Building the Kantorovich potential of five electrons on 10 sites of a triangular lattice

A finite lattice model has five electrons, at most one per site. Along two unit vectors at 60°, the sites are A (2,0), B (3,0), C (1,1), D (2,1), E (3,1), F (1,2), G (2,2), H (0,3), J (1,3), K (1,4):

   A B
  C D E
   F G
  H J
     K

The gate-screened pair energy 120(1/r − 1/√(r² + 36)) is rounded to w = 100, 50, 41, 27, 22, 17, 16 at squared distances r² = 1, 3, 4, 7, 9, 12, 13. The mean occupations are ρ = A 0.2, B 0.2, C 0.8, D 0.4, E 0.8, F 0.4, G 0.6, H 0.6, J 0.8, K 0.2. A plan is a mixture of configurations (lists of occupied sites) with these means, and V is the least mean repulsion of any plan. No quantum state with these occupations has less.

The pair energies are
    B   C   D   E   F   G   H   J   K
A 100 100 100  50  50  41  27  27  16
B      50 100 100  41  50  22  27  17
C         100  41 100  50  50  41  22
D             100 100 100  41  50  27
E                  50 100  27  41  27
F                     100 100 100  41
G                          50 100  50
H                             100  50
J                                 100

Given any potential u on the sites, call a configuration's repulsion minus its sum of u its net energy. If c is the lowest of the 252 net energies, averaging gives V ≥ c + Σ u_i ρ_i. Start from the potential of ρ less the one unit of charge nearest the site (its own first), rounded: u = A 186, B 185, C 220, D 310, E 217, F 326, G 298, H 208, J 256, K 133. The lowest is BCFGK, with c = 521 − 185 − 220 − 326 − 298 − 133 = −641, so V ≥ −641 + 1213.2 = 572.2.

If every lowest configuration has at most k electrons in a set S, but ρ(S) > k, raising u on S by δ gains δ(ρ(S) − k), until a fuller configuration ties. Each step scans many sets for an S with a large gain. It lists the configurations that are lowest, then one that ties with them soonest and its present net energy.
1. S = CEGJ has ρ = 3 but gets 2 from BCFGK. BCGHJ has 3 there, at 540 − 185 − 220 − 298 − 208 − 256 = −627, so δ = 14. Now u = (186, 185, 234, 310, 231, 326, 312, 208, 270, 133), c = −669, V ≥ 586.2.
2. S = CE has ρ = 1.6 but gets 1 from BCFGK, BCGHJ. CDEHJ has 2 there, at 591 − 234 − 310 − 231 − 208 − 270 = −662, so δ = 7. Now u = (186, 185, 241, 310, 238, 326, 312, 208, 270, 133), c = −676, V ≥ 590.4.
3. S = CEG has ρ = 2.2 but gets 2 from BCFGK, BCGHJ, CDEHJ. CEFGK has 3 there, at 581 − 241 − 238 − 326 − 312 − 133 = −669, so δ = 7. Now u = (186, 185, 248, 310, 245, 326, 319, 208, 270, 133), c = −690, V ≥ 591.8.
4. S = AJK has ρ = 1.2 but gets 1 from BCFGK, BCGHJ, CDEHJ, CEFGK, CEGHJ. AEFGJ has 2 there, at 659 − 186 − 245 − 326 − 319 − 270 = −687, so δ = 3. Now u = (189, 185, 248, 310, 245, 326, 319, 208, 273, 136), c = −693, V ≥ 592.4.

The lowest configurations can now be mixed into ρ, and such a plan attains the bound:
probability | configuration | repulsion | sum of u
0.4 | CDEHJ | 100 + 41 + 50 + 41 + 100 + 41 + 50 + 27 + 41 + 100 = 591 | 1284
0.2 | AEFGJ | 50 + 50 + 41 + 27 + 50 + 100 + 41 + 100 + 100 + 100 = 659 | 1352
0.2 | BCGHJ | 50 + 50 + 22 + 27 + 50 + 50 + 41 + 50 + 100 + 100 = 540 | 1233
0.2 | CEFGK | 41 + 100 + 50 + 22 + 50 + 100 + 27 + 100 + 41 + 50 = 581 | 1274
Hence V = 0.4·591 + 0.2·659 + 0.2·540 + 0.2·581 = 592.4, which is 110.44 below the mean field, Σ_{i<j} w_ij ρ_i ρ_j = 702.84. Relative to that 110.44, the gap was 18% initially, 5.6% after step 1, 1.8% after step 2 and 0.54% after step 3.

Since c doesn't depend on ρ, the same u is a tangent bound for every other density:
charge moved | tangent bound | exact | an optimal plan
0.2 from B to F | 592.4 + 0.2·141 = 620.6 | 629.8 | 0.4 CEFGJ + 0.2 AEFHJ + 0.2 CDEHJ + 0.2 CDGHK
0.2 from F to C | 592.4 − 0.2·78 = 576.8 | 578.8 | 0.4 CDEHJ + 0.2 ACEGJ + 0.2 BCGHJ + 0.2 CEFGK
0.2 from F to J | 592.4 − 0.2·53 = 581.8 | 587.8 | 0.2 AEFGJ + 0.2 BCGHJ + 0.2 CDEHJ + 0.2 CDEJK + 0.2 CEGHJ
0.2 from F to K | 592.4 − 0.2·190 = 554.4 | 561 | 0.2 AEFGK + 0.2 BCGHJ + 0.2 CDEHJ + 0.2 CDEJK + 0.2 CEGHJ